Keeping one direction of a positive remainder for a sum of exponentials

(a) A particle in three dimensions has H = −∇² + V with V = −12e^(−r) − 2e^(−3r) (ħ²/2m = 1). E₀ is its lowest energy. Compare V with a solvable potential, then improve that bound by the Cauchy–Schwarz inequality.
(b) As in (a), with V = −60e^(−r) − 2e^(−3r).

Bounds are rounded outwards (lower ones down, upper ones up). Percentages come from the rounded numbers as printed.

(a) The ground state has no node, so work among s states. On u = rψ, with u(0) = 0, H acts as −u″ + Vu. Put z = 1 − e^(−r) ∈ (0, 1), so that z′ = 1 − z and V = −14 + 18z − 6z² + 2z³.

With the Hulthén potential V₀ = −3/z, H₀ has levels eₙ = −(3 + (n + 1)²)²/(2n + 2)² while (n + 1)² < 3, and a continuum from −3. It has φ = z e^(−r) at energy e₀ = −4 and a gap Δ = 1 above it. The remainder P = V − V₀ + 1/2 is nonnegative,
  z(V − V₀ + 1/2) = 3 − 27z/2 + 18z² − 6z³ + 2z⁴ = (z − 1/2)²[2(z − 1)² + 19/2] + 2(z − 1/4)² ≥ 0
and dropping it gives E₀ ≥ −4 − 1/2 = −9/2.

Keep instead P ≥ |Pφ⟩⟨Pφ|/⟨P⟩ and H₀ ≥ e₀ + Δ(1 − |φ⟩⟨φ|). Their sum exceeds e₀ by at least the lower eigenvalue δ of a 2 × 2 matrix on the span of φ and Pφ, with trace Δ + ⟨P²⟩/⟨P⟩ and determinant Δ⟨P⟩. Averaging over the normalized φ², ⟨zⁿ⁺¹⟩/⟨zⁿ⟩ = (n + 3)/(n + 5), so ⟨1/z²⟩ = 6, ⟨1/z⟩ = 2, ⟨z⟩ = 3/5, ⟨z²⟩ = 2/5, ⟨z³⟩ = 2/7, ⟨z⁴⟩ = 3/14, ⟨z⁵⟩ = 1/6 and ⟨z⁶⟩ = 2/15. Then
  ⟨P⟩ = ⟨3/z − 27/2 + 18z − 6z² + 2z³⟩ = 6 − 27/2 + 54/5 − 12/5 + 4/7 = 103/70
  ⟨P²⟩ = ⟨9/z² − 81/z + 1161/4 − 522z + 498z² − 270z³ + 108z⁴ − 24z⁵ + 4z⁶⟩ = 54 − 162 + 1161/4 − 1566/5 + 996/5 − 540/7 + 162/7 − 4 + 8/15 = 647/60
  trace = 1 + (647/60)/(103/70) = 5147/618 and determinant = 103/70
so E₀ ≥ −9/2 + δ = −9/2 + 5147/1236 − √((5147/1236)² − 103/70) > −4.3195. From above, φ itself gives E₀ ≤ −9/2 + 103/70 = −106/35 < −3.0285.

Take u = (1 + 5z/2)φ with φ = z e^(−3r/2), so that u′/φ = 1/z + 5/2 − 35z/4. Averaging over the normalized φ², ⟨zⁿ⁺¹⟩/⟨zⁿ⟩ = (n + 3)/(n + 6), so ⟨1/z²⟩ = 10, ⟨1/z⟩ = 5/2, ⟨z⟩ = 1/2, ⟨z²⟩ = 2/7, ⟨z³⟩ = 5/28, ⟨z⁴⟩ = 5/42 and ⟨z⁵⟩ = 1/12. Then
  norm = ⟨1 + 5z + 25z²/4⟩ = 1 + 5/2 + 25/14 = 37/7
  kinetic = ⟨1/z² + 5/z − 45/4 − 175z/4 + 1225z²/16⟩ = 10 + 25/2 − 45/4 − 175/8 + 175/8 = 45/4
  potential = ⟨−14 − 52z − 7z²/2 + 169z³/2 − 55z⁴/2 + 25z⁵/2⟩ = −14 − 26 − 1 + 845/56 − 275/84 + 25/24 = −197/7
and E₀ ≤ (45/4 − 197/7)/(37/7) = −473/148 < −3.1959.

So −4.3195 ≤ E₀ ≤ −3.1959, a gap of 35% of the binding energy. Numerically (uncertified) E₀ ≈ −3.20295. On the same scale the lower bounds −4.5000 and −4.3195 miss it by 40% and 35%, and the upper bounds −3.0285 and −3.1959 by 5.4% and 0.22%. The projection recovers 14% of what dropping P lost. Temple's inequality can't use this φ and this gap, because ⟨P⟩ ≥ Δ.

(b) Put z = 1 − e^(−r) ∈ (0, 1), so that z′ = 1 − z and V = −62 + 66z − 6z² + 2z³.

With the Hulthén potential V₀ = −5/z, H₀ has levels eₙ = −(5 + (n + 1)²)²/(2n + 2)² while (n + 1)² < 5, and a continuum from −5. It has φ = z e^(−2r) at energy e₀ = −9 and a gap Δ = 63/16 above it. The remainder P = V − V₀ + 27 is nonnegative,
  z(V − V₀ + 27) = 5 − 35z + 66z² − 6z³ + 2z⁴ = 2z²(z − 3/2)² + (245/4)(z − 2/7)² + z²/4 ≥ 0
and dropping it gives E₀ ≥ −9 − 27 = −36.

Averaging over the normalized φ², ⟨zⁿ⁺¹⟩/⟨zⁿ⟩ = (n + 3)/(n + 7), so ⟨1/z²⟩ = 15, ⟨1/z⟩ = 3, ⟨z⟩ = 3/7, ⟨z²⟩ = 3/14, ⟨z³⟩ = 5/42, ⟨z⁴⟩ = 1/14, ⟨z⁵⟩ = 1/22 and ⟨z⁶⟩ = 1/33. Then
  ⟨P⟩ = ⟨5/z − 35 + 66z − 6z² + 2z³⟩ = 15 − 35 + 198/7 − 9/7 + 5/21 = 152/21
  ⟨P²⟩ = ⟨25/z² − 350/z + 1885 − 4680z + 4796z² − 932z³ + 300z⁴ − 24z⁵ + 4z⁶⟩ = 375 − 1050 + 1885 − 14040/7 + 7194/7 − 2330/21 + 150/7 − 12/11 + 4/33 = 10896/77
  trace = 63/16 + (10896/77)/(152/21) = 78543/3344 and determinant = 57/2
so E₀ ≥ −36 + δ = −36 + 78543/6688 − √((78543/6688)² − 57/2) > −34.72. From above, φ itself gives E₀ ≤ −36 + 152/21 = −604/21 < −28.76.

Take u = (1 + 7z)φ with φ = z e^(−4r), so that u′/φ = 1/z + 9 − 42z. Averaging over the normalized φ², ⟨zⁿ⁺¹⟩/⟨zⁿ⟩ = (n + 3)/(n + 11), so ⟨1/z²⟩ = 45, ⟨1/z⟩ = 5, ⟨z⟩ = 3/11, ⟨z²⟩ = 1/11, ⟨z³⟩ = 5/143, ⟨z⁴⟩ = 15/1001 and ⟨z⁵⟩ = 1/143. Then
  norm = ⟨1 + 14z + 49z²⟩ = 1 + 42/11 + 49/11 = 102/11
  kinetic = ⟨1/z² + 18/z − 3 − 756z + 1764z²⟩ = 45 + 90 − 3 − 2268/11 + 1764/11 = 948/11
  potential = ⟨−62 − 802z − 2120z² + 3152z³ − 266z⁴ + 98z⁵⟩ = −62 − 2406/11 − 2120/11 + 15760/143 − 570/143 + 98/143 = −4032/11
and E₀ ≤ (948/11 − 4032/11)/(102/11) = −514/17 < −30.23.

So −34.72 ≤ E₀ ≤ −30.23, a gap of 15% of the binding energy. Numerically (uncertified) E₀ ≈ −30.347. On the same scale the lower bounds −36.00 and −34.72 miss it by 19% and 14%, and the upper bounds −28.76 and −30.23 by 5.2% and 0.39%. The projection recovers 23% of what dropping P lost. Temple's inequality can't use this φ and this gap, because ⟨P⟩ ≥ Δ.